Diamagnetism and the Landau bound combined

(a) A particle in the plane has H = Π² + V, where Π = p − A and ħ = 2m = 1. The field curl A is B = r² + 2, and V = 2r² − r. Enclose its lowest energy E₀ over all angular momenta.
(b) As in (a), with V = 4r² − r.

Bounds are rounded outwards (lower ones down, upper ones up). Gaps and percentages come from the rounded numbers as printed.

(a) As [Π₁, Π₂] = iB, Π² − B is a square. By the diamagnetic inequality also Π² ≥ div W − W² for any radial field W, with div W = W′ + W/r. Mixing them in shares θ and 1 − θ gives H ≥ U = V + θB + (1 − θ)(div W − W²).

θ = 1 has U = 3r² − r + 2, and
  U − 23/12 = 3r² − r + 1/12 = 3(r − 1/6)² ≥ 0
so E₀ ≥ 23/12 > 1.916.

θ = 0 with W = 5r/4 has
  U = 2r² − r + (5/2 − 25r²/16) = 7r²/16 − r + 5/2
  U − 27/14 = 7r²/16 − r + 4/7 = (7/16)(r − 8/7)² ≥ 0
so E₀ ≥ 27/14 > 1.928.

θ = 2/3 with W = 5r/2 has
  U = 2r² − r + (2/3)(r² + 2) + (1/3)(5 − 25r²/4) = 7r²/12 − r + 3
  U − 18/7 = 7r²/12 − r + 3/7 = (7/12)(r − 6/7)² ≥ 0
so E₀ ≥ 18/7 > 2.571.

Upper bound. Take A azimuthal, of size r³/4 + r. Radial states see the potential r⁶/16 + r⁴/2 + 3r² − r. The state ψ = e^(−a²r²/2) has ⟨rⁿ⁺²⟩/⟨rⁿ⟩ = (n + 2)/(2a²) and ⟨r⟩ = √π/(2a), and kinetic energy a². So ⟨H⟩ = a² + 3/(8a⁶) + 1/a⁴ + 3/a² − √π/(2a), which has a minimum near a = 1.39, and a = 4/3 gives E₀ ≤ 16/9 + 2187/32768 + 81/256 + 27/16 − 3√π/8 < 3.184.

So 2.571 ≤ E₀ ≤ 3.184, a gap of 22% of ⟨Π²⟩ (2.75). Numerically (uncertified) E₀ ≈ 3.1539. On the same scale the lower bounds 1.916, 1.928 and 2.571 miss it by 45%, 45% and 21%, and the upper by 1.1%.

(b) θ = 1 has U = 5r² − r + 2, and
  U − 39/20 = 5r² − r + 1/20 = 5(r − 1/10)² ≥ 0
so E₀ ≥ 39/20 = 1.95.

θ = 0 with W = 7r/4 has
  U = 4r² − r + (7/2 − 49r²/16) = 15r²/16 − r + 7/2
  U − 97/30 = 15r²/16 − r + 4/15 = (15/16)(r − 8/15)² ≥ 0
so E₀ ≥ 97/30 > 3.233.

θ = 1/3 with W = 7r/3 has
  U = 4r² − r + (1/3)(r² + 2) + (2/3)(14/3 − 49r²/9) = 19r²/27 − r + 34/9
  U − 41/12 = 19r²/27 − r + 13/36 = (19/27)(r − 27/38)² + 1/171 ≥ 0
so E₀ ≥ 41/12 > 3.416.

Upper bound. Take A azimuthal, of size r³/4 + r. Radial states see the potential r⁶/16 + r⁴/2 + 5r² − r. The state ψ = e^(−a²r²/2) has ⟨rⁿ⁺²⟩/⟨rⁿ⟩ = (n + 2)/(2a²) and ⟨r⟩ = √π/(2a), and kinetic energy a². So ⟨H⟩ = a² + 3/(8a⁶) + 1/a⁴ + 5/a² − √π/(2a), which has a minimum near a = 1.52, and a = 3/2 gives E₀ ≤ 9/4 + 8/243 + 16/81 + 20/9 − √π/3 = 4571/972 − √π/3 < 4.112.

So 3.416 ≤ E₀ ≤ 4.112, a gap of 24% of ⟨Π²⟩ (2.96). Numerically (uncertified) E₀ ≈ 4.1035. On the same scale the lower bounds 1.950, 3.233 and 3.416 miss it by 73%, 29% and 23%, and the upper by 0.29%.